Density-matrix conditions for a seven-site cluster with eight bonds in the attractive Hubbard model

The seven sites have one orbital each, and the eight bonds are 1–2–3–4–5–6, 1–6, 1–7 and 3–5. The Hamiltonian is H = −t Σ hᵢⱼ + U Σ nᵢ↑nᵢ↓, where hᵢⱼ = Σσ (c†ᵢσ cⱼσ + h.c.) hops along a bond. Here t = 1 and U = −4, so energies are in units of t.

We bound E₀, the lowest energy of this finite lattice model with four electrons and any spin, by minimizing ⟨H⟩ under conditions that every two-electron density matrix obeys. The dual solutions are verified in interval arithmetic.

Bounds are rounded outwards (lower ones down, upper ones up). Gaps, gains and their percentages come from the printed numbers, and those marked ≤ are rounded up.

The one-electron levels are −2.473, −1.463, −0.618, 0, 1, 1.618 and 1.935, so four free electrons close a shell below a gap of 0.845. The best determinant found gives E₀ ≤ −11.1288 and a Lanczos vector of spin 0 over 441 determinants gives E₀ ≤ −11.9461, a correlation energy of 0.8173.

Averaged over spin rotations and the symmetry (2↔6, 3↔5), the one- and two-electron density matrices have 365 distinct entries, which fix ⟨H⟩ and are tied by ⟨Σnᵢ⟩ = 4 and ⟨c†c(Σnᵢ − 4)⟩ = 0. Condition D asks for ⟨A†A⟩ ≥ 0 for every combination A of products cc, which gives blocks of 28 singlet and 21 triplet pairs. Alone, it lets all 6 electron pairs take the ground state of two electrons with the one-body terms divided by 3. That energy is at least −4.3036 for a singlet and −1.3119 for a triplet, so E₀ ≥ 6×(−4.3036) = −25.8216. This puts 2.17 electrons in one orbital.

Q does the same for c†c†, and G for c†c less a constant, with 49 charge and 49 spin operators. T1 and T2 ask for ⟨A†A + AA†⟩ ≥ 0 with A made of ccc or of c†cc, in which three-electron terms cancel; T2 has 343 spin-½ and 147 spin-3/2 operators. Symmetry splits the blocks further.

conditions | largest block | seconds | E₀ ≥ | gap/correlation energy
DQ | 18 | 0.1 | −25.612 | 1672%
DG | 29 | 0.2 | −11.9908 | 5.5%
DQG | 29 | 0.2 | −11.9905 | 5.4%
DQG + T1 | 60 | 0.6 | −11.9851 | 4.8%
DQG + T2 terms within a bond | 32 | 0.2 | −11.9905 | 5.4%
DQG + T2 terms on any two sites | 77 | 0.4 | −11.9690 | 2.8%
DQG + T1 + T2 | 185 | 4.2 | −11.9499 | 0.46%

The optima found violate the missing conditions by these lowest eigenvalues, for A with a unit vector of coefficients over distinct products of spin orbitals.

optimum | Q (singlet, triplet) | G (charge, spin) | T1 (spin ½, 3/2) | T2 (spin ½, 3/2)
D | −0.53, −0.53 | −1.3, −2.2 | −0.78, −0.78 | −2.2, −2.2
DQ | imposed | −0.85, −1.2 | −0.31, −0.30 | −1.2, −1.2
DG | −0.0036, ≥ 0 | imposed | −0.017, ≥ 0 | −0.036, −0.018
DQG | imposed | imposed | −0.014, ≥ 0 | −0.032, −0.016
DQG + T1 | imposed | imposed | imposed | −0.017, −0.0086

A most violated T2 operator at the DQG optimum has 4%, 59% and 37% of its weight on one, two and three sites. Of the 0.0406 that T1 and T2 gain together, T1 alone brings 13% and T2 within bonds 0%. Taking one block out of DQG lowers its unrounded bound by 13.204 for G's spin block, 0.017 for D's singlets, 0.011 for G's charge block and 0.007 for D's triplets, and by under 0.001 for Q's singlets or Q's triplets. Some of the uncertified optimal moments compare with the symmetry-averaged trial state's as follows.

moment | DQ | DQG | all five | trial state
⟨n₁⟩ | 0.575 | 1.242 | 1.288 | 1.295
⟨n₂⟩ | 0.499 | 0.290 | 0.269 | 0.265
⟨n₃⟩ | 0.743 | 0.696 | 0.696 | 0.696
⟨n₄⟩ | 0.598 | 0.541 | 0.539 | 0.540
⟨n₇⟩ | 0.343 | 0.244 | 0.243 | 0.243
⟨n₁↑n₁↓⟩ | 0.819 | 0.507 | 0.526 | 0.529
⟨n₂↑n₂↓⟩ | 0.716 | 0.086 | 0.074 | 0.072
⟨n₃↑n₃↓⟩ | 1.048 | 0.233 | 0.230 | 0.230
⟨n₄↑n₄↓⟩ | 0.849 | 0.170 | 0.166 | 0.166
⟨n₇↑n₇↓⟩ | 0.500 | 0.073 | 0.070 | 0.070
⟨h₁₂⟩ | 0.281 | 0.838 | 0.852 | 0.853
⟨h₁₇⟩ | 0.261 | 0.885 | 0.910 | 0.914
⟨h₂₃⟩ | 0.335 | 0.391 | 0.353 | 0.347
⟨h₃₄⟩ | 0.437 | 0.996 | 1.012 | 1.016
⟨h₃₅⟩ | 0.466 | 1.109 | 1.126 | 1.130
⟨S₁·S₂⟩ | −0.021 | −0.052 | −0.054 | −0.054
⟨S₁·S₇⟩ | −0.022 | −0.059 | −0.061 | −0.061
⟨S₂·S₃⟩ | −0.027 | −0.015 | −0.015 | −0.015
⟨S₃·S₄⟩ | −0.036 | −0.069 | −0.072 | −0.073
natural occupation 1 | 1.214 | 1.812 | 1.813 | 1.815
natural occupation 2 | 0.748 | 1.682 | 1.726 | 1.733
natural occupation 3 | 0.633 | 0.194 | 0.173 | 0.168
natural occupation 4 | 0.440 | 0.109 | 0.098 | 0.097

As the electron number N varies, the first three rungs give these lower bounds.

N | best determinant | trial spin | E₀ ≤ | DQ | DG | DQG | last gap/correlation energy
2 | −5.86278 | 0 | −6.44057 | −6.44058 | −6.44058 | −6.44058 | ≤0.01%
3 | −7.766 | 1/2 | −8.314 | −13.958 | −9.072 | −9.072 | 138%
4 | −11.1288 | 0 | −11.9461 | −25.612 | −11.9908 | −11.9905 | 5.4%
5 | −12.565 | 1/2 | −13.352 | −41.364 | −14.375 | −14.352 | 127%
6 | −15.281 | 0 | −16.426 | −61.024 | −16.704 | −16.682 | 22%